The quadrupole polarizability of a state bound exactly at threshold, in three dimensions

One particle moves in the 3D continuum with H = −½∇² + V and V = (66r² − 18)/(1 + r²)². The positive function ψ = (1 + r²)⁻⁶ solves Hψ = Eψ with E = 0, and so is the ground state. For W = r² P₂(cos θ), bound α = 2⟨Wψ|(H − E)⁻¹|Wψ⟩/⟨ψ|ψ⟩ from both sides, using only averages in ψ. Bounds are rounded outwards. Widths are taken from the printed bounds; other table entries, intermediate steps and diagnostics use unrounded values.

As an exception, percentages come from the printed numbers.

The density ψ² has ⟨r²⟩ = 3/19, ⟨r⁴⟩ = 15/323 and ⟨r⁶⟩ = 7/323. With u = rψ′/ψ, ⟨u²r²⟩ = 315/247, ⟨u²r⁴⟩ = 2835/4199 and ⟨u²r⁶⟩ = 2079/4199, and by parts ⟨2urᵏ⟩ = −(k + 3)⟨rᵏ⟩. The angular factor Y = P₂(cos θ) has mean square 1/5, and −r²∇²Y = 6Y.

For a trial response Fψ, the energy above E is ½⟨|∇F|²⟩, so Hylleraas's principle reads α ≥ ⟨4FW − |∇F|²⟩. With F = f(r)Y this is (1/5)⟨4fr² − f′² − 6f²/r²⟩. The best multiple of r² gives Kirkwood's α ≥ (1/5)×(30/323)²/(30/19) = 6/5491 ≈ 0.001092. Adding r⁴ gives the matrix [30/19, 210/323; 210/323, 154/323] and source v = (30/323, 14/323), so f = 2r²/41 + r⁴/41 and α ≥ (1/5)×(74/13243) = 74/66215 ≈ 0.0011175.

From above, take any flow J that carries the induced charge, −∇·(ψ²J) = 2ψ²W. Then ⟨4FW − |∇F|²⟩ = ⟨|J|² − |J − ∇F|²⟩, so α ≤ ⟨|J|²⟩ (Thomson's principle), with no need for a gap. For J = aY r̂ + br∇Y, any a(r) fixes 6b = 2r³ + ra′ + (2 + 2u)a, and α ≤ (1/5)⟨a² + 6b²⟩. A purely angular flow gives α ≤ (2/15)⟨r⁶⟩ = 14/4845 ≈ 0.002890. For a = cr, the bound is (1/30)[28/323 − 2×(120/323)c + Bc²], with B = 4×(315/247) − 15×(3/19) = 675/247. At c = 104/765 it is α ≤ 298/247095 ≈ 0.001207. Two terms have B = [675/247, 4515/4199; 4515/4199, 2947/4199] and the source 4v, so a = 4r/41 + 4r³/41 and α ≤ 74/66215 ≈ 0.0011176.

With n terms on each side (powers 2, 4, 6, 8, … in f, and one lower in a):
n | ms | α ≥ | α ≤ | width/α
1 | 0.7 | 0.00109 | 0.00121 | 11%
2 | 2 | 74/66215 | 74/66215 | 0

The bounds meet, so J = ∇F and α is exact. Kirkwood's value, 6/5491, is 2.2% too low. The continuum starts at E itself, so no bound that divides by a gap applies.